A two-dimensional donor in a disc with a magnetic field and a flux line: hypervirial bounds

In effective atomic units, H = ½(−i∇ + A)² − 1/r acts in the 2D continuum region r < 2, with ψ = 0 at r = 2. The vector potential A_φ = 0.25r + 0.5/r describes a uniform field B = 0.5 and a line of 0.5 flux quanta at the centre. States go as e^(imφ). The wave function is regular at r = 0. Use moments of the density to locate E, the lowest level with m = 0, and its force on the wall at r = R = 2, meaning −∂E/∂R at fixed potential. Levels are counted within that sector.

Bounds, including intermediate ones, are rounded outwards (lower ones down, upper ones up). Gaps come from the printed numbers.

Here ½(m/r + A_φ)² = 0.125/r² + 0.125 + 0.03125r², so the kinetic energy has angular momentum 1/2. With r = 2x and e = 8E, u = √r × (radial function) obeys −u″ + Qu = eu, where Q = −4/x + 1 + x². Let ∫u² dx = 1 and w = u′(1)². For g(0) = 0, the commutator with g∂ + ∂g gives ⟨Dg⟩ = g(1)w, where Dg = ½g‴ + 2(e − Q)g′ − Q′g. So
  g = x: w = 2e + 4⟨1/x⟩ − 2 − 4⟨x²⟩
  g = x²: w = 4e⟨x⟩ + 12 − 4⟨x⟩ − 6⟨x³⟩
  g = x³: w = 6e⟨x²⟩ + 3 + 20⟨x⟩ − 6⟨x²⟩ − 8⟨x⁴⟩
  g = x⁴: w = 8e⟨x³⟩ + 12⟨x⟩ + 28⟨x²⟩ − 8⟨x³⟩ − 10⟨x⁵⟩
  g = x⁵: w = 10e⟨x⁴⟩ + 30⟨x²⟩ + 36⟨x³⟩ − 10⟨x⁴⟩ − 12⟨x⁶⟩
  g = x⁶: w = 12e⟨x⁵⟩ + 60⟨x³⟩ + 44⟨x⁴⟩ − 12⟨x⁵⟩ − 14⟨x⁷⟩
  g = x⁷: w = 14e⟨x⁶⟩ + 105⟨x⁴⟩ + 52⟨x⁵⟩ − 14⟨x⁶⟩ − 16⟨x⁸⟩
If Dg > 0 inside and g(1) ≤ 0, the two sides have opposite signs, so no level has that e. Dg is linear in e, so checking two energies excludes all between. The windows below are placed knowing the levels, from local-energy bounds.

The terms 0.125 + 0.03125r² are at least 0.125. Removing the wall at r = 2 lowers every level, to the Coulomb level n = 1/2 + 1/2 = 1, so E ≥ −1²/(2·1²) + 0.125 = −0.3750. The search therefore starts at e = −3.

g = 3x − 37x² + 95x³ − 108x⁴ + 60x⁵ − 13x⁶ has g(1) = 0 and
  x·Dg = e(6x − 148x² + 570x³ − 864x⁴ + 600x⁵ − 156x⁶) + 12 − 165x + 752x² − 1806x³ + 2466x⁴ − 1932x⁵ + 1236x⁶ − 720x⁷ + 182x⁸.
At e = −3 that is 12 − 183x + 1196x² − 3516x³ + 5058x⁴ − 3732x⁵ + 1704x⁶ − 720x⁷ + 182x⁸, which stays above 0.89 on 0 < x < 1, coming closest near x = 0.56.
At e = −1.5 that is 12 − 174x + 974x² − 2661x³ + 3762x⁴ − 2832x⁵ + 1470x⁶ − 720x⁷ + 182x⁸, which stays above 0.027 on 0 < x < 1, coming closest near x = 0.23.
This excludes −3 ≤ e ≤ −1.5.

g = 2x − 67x² + 222x³ − 325x⁴ + 258x⁵ − 110x⁶ + 20x⁷ has g(1) = 0 and
  x·Dg = e(4x − 268x² + 1332x³ − 2600x⁴ + 2580x⁵ − 1320x⁶ + 280x⁷) + 8 − 142x + 808x² − 2700x³ + 5690x⁴ − 7096x⁵ + 5610x⁶ − 3376x⁷ + 1540x⁸ − 320x⁹.
At e = −1.5 that is 8 − 148x + 1210x² − 4698x³ + 9590x⁴ − 10966x⁵ + 7590x⁶ − 3796x⁷ + 1540x⁸ − 320x⁹, which stays above 0.26 on 0 < x < 1, coming closest near x = 0.50.
At e = −1 that is 8 − 146x + 1076x² − 4032x³ + 8290x⁴ − 9676x⁵ + 6930x⁶ − 3656x⁷ + 1540x⁸ − 320x⁹, which stays above 0.12 on 0 < x < 1, coming closest near x = 0.36.
This excludes −1.5 ≤ e ≤ −1.

g = −3x² + 15x³ − 26x⁴ + 19x⁵ − 5x⁶ has g(1) = 0 and
  x·Dg = e(−12x² + 90x³ − 208x⁴ + 190x⁵ − 60x⁶) + 9x − 248x³ + 610x⁴ − 530x⁵ + 320x⁶ − 228x⁷ + 70x⁸.
At e = 7 that is 9x − 84x² + 382x³ − 846x⁴ + 800x⁵ − 100x⁶ − 228x⁷ + 70x⁸, which stays above 0.52x on 0 < x < 1, coming closest near x = 0.55.
At e = 13 that is 9x − 156x² + 922x³ − 2094x⁴ + 1940x⁵ − 460x⁶ − 228x⁷ + 70x⁸, which stays above 0.2x on 0 < x < 1, coming closest near x = 0.14.
This excludes 7 ≤ e ≤ 13.

Local-energy bounds show that the lowest level is the only one between e = −1 and 7, with the next Δ ≈ 27.7 higher. For each degree of g, linear programs extend chains of excluded windows inwards from those two values until the steps become small, each aimed part of the way to the known level and checked exactly. On what is left, any g with g(1) = 1 puts w between the extremes of Dg.
degree | new windows | e ≥ | e ≤ | gap/Δ | w ≥ | w ≤ | seconds
4 | 0 | −1.0 | 7.0 | 0.29 | 7 | 24 | 0.06
6 | 5 | −1.0 | 2.9 | 0.14 | 8.1 | 14.4 | 0.2
8 | 27 | −0.16 | 0.67 | 0.030 | 9.3 | 10.7 | 0.5
10 | 16 | −0.03 | 0.52 | 0.020 | 9.53 | 10.39 | 0.4
12 | 4 | 0.02 | 0.51 | 0.018 | 9.61 | 10.37 | 0.3
14 | 4 | 0.09 | 0.49 | 0.014 | 9.72 | 10.35 | 0.3
16 | 3 | 0.14 | 0.48 | 0.012 | 9.80 | 10.33 | 0.4
The best of these give 0.017 ≤ E ≤ 0.060, and the force w/(2R³) = w/16 lies between 0.612 and 0.646.

The eigenfunction has e ≈ 0.218, ⟨1/x⟩ ≈ 3.0886, ⟨x⟩ ≈ 0.42745 and ⟨x²⟩ ≈ 0.21662 (uncertified), so the first relation reads w ≈ 0.436 + 12.354 − 2.000 − 0.866 ≈ 9.92.